12 repelling beads joined by 11 springs into a tree

Classical beads a to l move in a plane. Each of the springs ab, bc, cd, cl, de, di, dj, dk, ef, eh, fg has the energy r²/2, and each of the 66 pairs of beads adds 1/r, r being their distance. Springs can cross. Enclose the lowest energy E₀.

Bounds are rounded outwards (lower ones down, upper ones up), the best c down, and energies in other dimensions up. Unless stated otherwise, gaps come from the printed bounds.

For any w > 0, 1/r ≥ m(w) − wr²/2 with m = (3/2)w^(1/3), and equality at w = 1/r³. Giving each pair a weight w leaves Σ m(w) plus a quadratic form in the positions, with the matrix Ω = L − L(w), where L is the springs' graph Laplacian and L(w) that of the weights. So Ω ⪰ 0 proves E₀ ≥ Σ m(w).

Equal weights. The degrees are 1, 2, 3, 5, 3, 2, 1, 1, 1, 1, 1, 1, and det(λ − L) = λ(λ − 1)²(λ⁴ − 7λ³ + 14λ² − 8λ + 1)(λ⁵ − 13λ⁴ + 56λ³ − 96λ² + 61λ − 12). Its lowest nonzero root, 0.1729, must cover the eigenvalue 12w of L(w), so w = 0.0144 (rounded down) and E₀ ≥ 24.08.

Paths. There are 11, 18, 20, 12, 4, 1 pairs at graph distances D = 1, 2, 3, 4, 5, 6. Try w = c/D³. By Cauchy–Schwarz a pair's r² is at most D times the sum of r² along a shortest path, so it loads each spring there by c/D², shared equally among such paths. The loads, divided by c, are
cd de: 1 + 6/4 + 11/9 + 9/16 + 4/25 + 1/36 = 4.4725
bc ef: 1 + 3/4 + 6/9 + 6/16 + 3/25 + 1/36 = 2.9394
di dj dk: 1 + 4/4 + 4/9 + 2/16 = 2.5694
cl eh: 1 + 2/4 + 5/9 + 2/16 + 1/25 = 2.2206
ab fg: 1 + 1/4 + 2/9 + 4/16 + 2/25 + 1/36 = 1.83
Loads up to 1 keep Ω ⪰ 0, so c ≈ 0.2236. The unrounded c gives m ≈ 0.9104, 0.4552, 0.3035, 0.2276, 0.1821, 0.1517 and E₀ ≥ 27.88. Testing Ω directly allows c = 0.3252, for 31.59.

Free weights. E is convex in the Gram matrix of the beads, so its minimum in 11 dimensions is easy to find, and its unrounded distances give the best w, here rounded down.
pairs | D | r | w | m | r in 2D
ab fg | 1 | 1.192 | 0.59 | 1.2581 | 1.19
bc ef | 1 | 1.508 | 0.291 | 0.9940 | 1.52
cd de | 1 | 1.952 | 0.134 | 0.7676 | 2.04
cl eh | 1 | 1.248 | 0.514 | 1.2016 | 1.25
di dj dk | 1 | 1.330 | 0.425 | 1.1278 | 1.21–1.30
ac eg | 2 | 2.698 | 0.0509 | 0.5559 | 2.71
bd df | 2 | 3.318 | 0.0273 | 0.4517 | 3.43
bl fh | 2 | 1.946 | 0.135 | 0.7695 | 1.89
ce | 2 | 3.649 | 0.0205 | 0.4105 | 3.99
ci cj ck ei ej ek | 2 | 2.531 | 0.0617 | 0.5927 | 2.00–3.11
dh dl | 2 | 2.843 | 0.0435 | 0.5275 | 2.97
ij ik jk | 2 | 2.062 | 0.114 | 0.7273 | 1.41–2.41
ad dg | 3 | 4.477 | 0.0111 | 0.3346 | 4.59
al gh | 3 | 2.932 | 0.0396 | 0.5113 | 2.86
be cf | 3 | 5.011 | 0.00794 | 0.2992 | 5.45
bi bj bk fi fj fk | 3 | 3.707 | 0.0196 | 0.4044 | 2.90–4.26
ch el | 3 | 4.309 | 0.0125 | 0.3481 | 4.65
hi hj hk il jl kl | 3 | 3.378 | 0.0259 | 0.4438 | 2.54–4.18
ae cg | 4 | 6.153 | 0.00429 | 0.2437 | 6.62
ai aj ak gi gj gk | 4 | 4.787 | 0.00911 | 0.3133 | 3.92–5.32
bf | 4 | 6.389 | 0.00383 | 0.2347 | 6.85
bh fl | 4 | 5.556 | 0.00583 | 0.2700 | 6.17
hl | 4 | 4.940 | 0.00829 | 0.3036 | 5.03
af bg | 5 | 7.529 | 0.00234 | 0.1991 | 8.01
ah gl | 5 | 6.637 | 0.00342 | 0.2260 | 7.36
ag | 6 | 8.662 | 0.00153 | 0.1728 | 9.14
Ω has the diagonal 0.269, 0.878, 1.78, 3.293, 1.78, 0.878, 0.269, 0.16, 0.114, 0.114, 0.114, 0.16, and exact elimination finds only the positive pivots 0.269, 0.254, 0.201, 0.424, 0.740, 0.466, 0.0008, 0.0006, 0.0003, 0.0003, 0.0003. So E₀ ≥ 35.12. Weights of 14 digits (0.02 s) give 35.14, and with the best of 150 descents in 2D,
35.14 ≤ E₀ ≤ 35.68.

Relative to the upper bound, the gap is 33% with equal weights, 22% with paths, 11% with the best c and 1.5% with free weights. The relaxed optimum spans 6 dimensions (numerically), with Σx² = 73.5, 5.80, 3.29, 2.13, 2.13, 1.53 along its principal axes. The trial has Σx² = 86.9, 9.18. Of the gap, from unrounded values, 0.2% is the quadratic form Ω, and the tangents lose 99.8%, led by the rows of ci (27.5%), ij (24.6%) and hi (21.1%). The best energies found in 1D (51.40) and in 3D (35.25) obey the same bound.